Zero-point energy of ²⁴Mg⁸⁰Se from local energies

The ¹Σ⁺ state of ²⁴Mg⁸⁰Se, not rotating, is modelled in cm⁻¹ on the whole line by

H = −1.791 d²/dx² + V, V = 23990y² + 800y³ + 500y⁴, y = 1 − e⁻ˣ < 1.

Here x = 1.4(r − 2.286) for a bond length r in Å, and the reduced mass 18.448 u gives the kinetic coefficient K = 1.791. V was fitted to CCSD(T)/def2-TZVPP energies from 2.03 to 2.63 Å (rms error 2 cm⁻¹ about its unrounded minimum) and made to keep a single well outside that range; the rounded numbers define H.

Enclose the lowest eigenvalue E₀, and test the spectroscopic formulas for ²⁴Mg⁸⁰Se against it. All claims are about this model, not about experiment.

Bounds, including any figure marked "at least", are rounded outwards (lower ones down, upper ones up). Slacks and percentages come from the printed numbers.

Expanding, V = 23990(x² − 0.9667x³ + 0.5542x⁴ + …). Perturbation theory then gives levels Y₀₀ + ωₑ(v + ½) − ωₑxₑ(v + ½)², with ωₑ = 2√(1.791·23990) = 414.5652663, ωₑxₑ = 1.6491550 and Dunham's constant Y₀₀ = 0.0060967.

A Morse curve D(y − η)² has levels (2v + 1)√(KD)(1 − η) − K(v + ½)². With D = 23677.7 and η = −0.000131, V minus that curve is about −0.0004063 − 6.204y + 312.3y² + 800y³ + 500y⁴, which is at least −0.031 (lowest at y = 0.010). So

E₀ ≥ √(1.791·23677.7)·1.000131 − 1.791/4 − 0.031 ≥ 205.47.

For A = d/dx + W(y), H = K A†A + U with U = V − KW² + K(1 − y)dW/dy, so E₀ ≥ min U. A linear W repeats the Morse comparison. A term wy² in W would cancel the 800y³ at w ≈ 1.93, and keeps U bounded below for |w| < √(500/1.791) = 16.7. Take

W = −0.48333 + 115.737y + 1.93y²,
U ≈ 206.8666 + 0.002379y − 4.112y² − 0.12y³ + 493.3y⁴.

U has minima 206.8579 at y = −0.065 and 206.8581 at y = 0.065, so E₀ ≥ 206.857. That removes 99% of the Morse bound's slack. It is still 0.019 under the best upper bound below, 206.8763716. In an uncertified grid solution the discarded K⟨A†A⟩ accounts for under 10⁻⁵ cm⁻¹, and the rest is the mean of U above the bound.

From above, take φ = exp(−115.32x − 115.8e⁻ˣ). Integrating by parts, 231.6⟨yⁿ⁺¹⟩ = (0.96 − n)⟨yⁿ⟩ + n⟨yⁿ⁻¹⟩, so ⟨y⟩ = 0.004145, ⟨y²⟩ = 0.00431707339, ⟨y³⟩ = 1.6409×10⁻⁵ and ⟨y⁴⟩ = 5.5776×10⁻⁵. The kinetic energy is 1.791·115.32/2, and

E₀ ≤ ⟨H⟩ ≈ 103.269060 + 103.566591 + 0.013127 + 0.027888, at most 206.87667.

The local energy Hφ/φ ≈ 206.985 − 8.296y − 26.67y² + 800y³ + 500y⁴ has variance σ² = 0.33714. Also V ≥ 23690(y + 0.0004)² − 1, which puts E₁ above 613.1. Temple's inequality, E₀ ≥ ⟨H⟩ − σ²/(E₁ − ⟨H⟩), then lowers ⟨H⟩ by 0.33714/(613.1 − 206.87667) ≈ 0.000830, to E₀ ≥ 206.87583.

Now multiply φ by a polynomial F(y). Any positive ψ gives Barta's bound E₀ ≥ min Hψ/ψ, which is the factorization with W = −ψ′/ψ; a linear program chooses F for it. Temple's bound uses the F of lowest energy (Ritz's). Each slack is the distance below 206.8763716, relative to the anharmonic shift |E₀ − ωₑ/2| = 0.406.

degree ≤ | Barta | slack | Temple | slack | Ritz (upper) | time
0 | −167.60 | 92200% | 206.87583 | 0.13% | 206.87667 | 200 ms
2 | 205.99 | 218% | 206.87590 | 0.12% | 206.87661 | 400 ms
4 | 206.829 | 12% | 206.8763710 | 0.00015% | 206.8763717 | 400 ms
6 | 206.8748 | 0.39% | 206.8763715 | 2.5×10⁻⁵% | 206.8763716 | 700 ms
8 | 206.876344 | 0.0068% | 206.8763715 | 2.5×10⁻⁵% | 206.8763716 | 1.1 s

Barta's certificate for degree ≤ 6 is F = 1 + 0.003425y + 0.030843y² − 0.6198y³ − 0.769y⁴ − 0.54y⁵ + 0.9y⁶. Its local energy dips to 206.87485 at y = −0.129, 206.87486 at y = −0.011 and 206.87485 at y = 0.099, while φ has an rms width of 0.066 in y. Sturm's theorem shows that neither F nor (H − 206.8748)(Fφ)/φ has a root with y ≤ 1.

Barta's bound passes Temple's for φ alone at degree 8. For ²⁴Mg⁸⁰Se the best enclosure is 206.8763715 ≤ E₀ ≤ 206.8763716 cm⁻¹. Hence ωₑ/2 = 207.283 is too high by at least 0.40, ωₑ/2 − ωₑxₑ/4 = 206.87034 is too low by at least 0.0060 and ωₑ/2 − ωₑxₑ/4 + Y₀₀ = 206.8764411 is too high by at least 6.9×10⁻⁵.

Gaps and ratios use the printed bounds unless stated. Intermediate decimals and uncertified values are each rounded from full precision. The final lower bound is the table's at degree 6, and the worked certificates are lower rungs.